Exactly solvable pieces for the spin-5/2 Heisenberg model on the doubly decorated face-centred cubic lattice, J = (1, 1)

Spins 5/2 sit on the infinite face-centred cubic lattice with two extra sites in a row on every bond. Its 3D cell has 13 sites (A, B1 to B12), and B11(−1,0,−1) is B11 shifted by (−1,0,−1) cells. Each cell's 18 bonds form two symmetry classes:
class 1, J₁ = 1: A–B1, A–B2, A–B3, A–B4, A–B5, A–B6, A–B7, A–B8, A–B9, A–B10, A–B11(−1,0,−1), A–B12 (making twelve-arm stars)
class 2, J₂ = 1: B1–B2(0,1,1), B3–B11, B4–B8(1,−1,0), B5–B12(0,0,1), B6–B7(0,−1,0), B9–B10(−1,0,0) (making dimers)
H = Σ J Sᵢ·Sⱼ counts each bond once, with ħ = 1. Bound the ground-state energy per site, e.

Decimal bounds are rounded outwards (lower ones down, upper ones up). Gaps and percentages come from the printed numbers.

Let cₖ be the mean of ⟨S·S⟩ over class k. The classes have 12/13 and 6/13 bonds per site, so e = (12/13)c₁ + (6/13)c₂. An operator inequality on a small piece, averaged over its symmetry copies, constrains c₁ and c₂ in any state. Minimizing e under such constraints gives a lower bound. A piece's sites are numbered as listed, and a sum of spins shares its letter with its quantum number.

Single bonds allow −35/4 ≤ c₁, c₂ ≤ 25/4, so e ≥ −315/26, with the optimum c = (−35/4, −35/4).

Stars.
(a) On the two-arm star {B1, A, B2(0,1,1)}, K = S₂+S₃ and T = S₁+K give S₁·K = (1/2)T(T+1) − (1/2)K(K+1) − 35/8, with minimum −15 at (K, T) = (5, 5/2) (next −25/2 at (4, 3/2), then −23/2 at (5, 7/2)). Its bonds 1–2 (class 1) and 1–3 (class 2) give c₁ + c₂ ≥ −15, which the last optimum's −35/2 violates.
(b) On the twelve-arm star {A, B1, B2, B3, B4, B5, B6, B7, B8, B9, B10, B12, B11(−1,0,−1)}, K = S₂+…+S₁₃ and T = S₁+K give S₁·K = (1/2)T(T+1) − (1/2)K(K+1) − 35/8, with minimum −155/2 at (K, T) = (30, 55/2) (next −75 at (29, 53/2), then −145/2 at (28, 51/2)). Its twelve bonds of class 1 give 12c₁ ≥ −155/2, which the last optimum's −105 violates.
By (a) and (b), e = (6/13)(c₁ + c₂) + (1/26)(12c₁) ≥ −90/13 − 155/52 = −515/52, now at c = (−155/24, −205/24).

Trial states give upper bounds.
Point the spins in a plane, with A at 0°, B1 at 150°, B2 at 210°, B3 at 180°, B4 at 150°, B5 at 210°, B6 at 180°, B7 at 180°, B8 at 210°, B9 at 150°, B10 at 210°, B11 at 0°, B12 at 150°, and turn them by 270°, 180° and 270° per cell along the three axes. Then c₁ = (25/6)cos 150° + (25/12)cos 180° and c₂ = (25/6)cos 150° + (25/12)cos 180°, so e ≤ −7.8809.
Put B2, B3, B4, B5, B6, B7, B8, B10 and B12 down and A, B1, B9 and B11 up, reversing with each step along the second or third axis. Then 10 of 12 and 6 of 6 bonds are antiparallel, so c = (−25/6, −25/4) and e ≤ −175/26 < −6.7307.
On each antiparallel bond, with i up and j down, now apply exp(−2iθ SˣᵢSʸⱼ), and write s = sin θ, u = cos θ. These gates commute, and a partner of spin S shortens a site's mean spin by u^(2S). Summing 2S over a site's partners gives m = 50 (A), 5 (B1, B9) and 10 (B2, B3, B4, B5, B6, B7, B8, B10, B11, B12). With g = uᵐ⁻¹, a gated bond's ⟨S·S⟩ is multiplied by gᵢgⱼ + s(gᵢ + gⱼ), and any other's by u^(2S) for each partner that its ends don't share:
  c₁ = (25/24)u⁵⁵ − (125/24)u⁵⁸ − (125/24)su⁹ − (125/24)su⁴⁹
  c₂ = −(25/12)u¹³ − (25/6)u¹⁸ − (25/12)su⁴ − (125/12)su⁹
At s = 0.06, c ≈ (−4.34135, −6.80770) and e ≤ −7.1494.

Each row keeps the pieces above it, except in the last column. Gaps run from the exact fractions above to the −7.8809 of the coplanar state, relative to its magnitude.
pieces added | inequalities kept for these pieces (the strongest for each left side) | e ≥ | gap | e ≥ from these and single bonds
single bonds | 4 | −12.1154 | 54% | −12.1154
stars | 2 | −9.9039 | 26% | −9.9039

So −9.9039 ≤ e ≤ −7.8809. The coplanar state, with c ≈ (−5.6918, −5.6918), leaves slack 3.6164 in (a) and 9.1984 in (b). Multiplied by 6/13 and 1/26, that is 83% and 17% of the gap of 2.0230. With e ≤ −7.8809, the inequalities above force −6.459 ≤ c₁ ≤ −4.162; c₂ ≤ −4.158.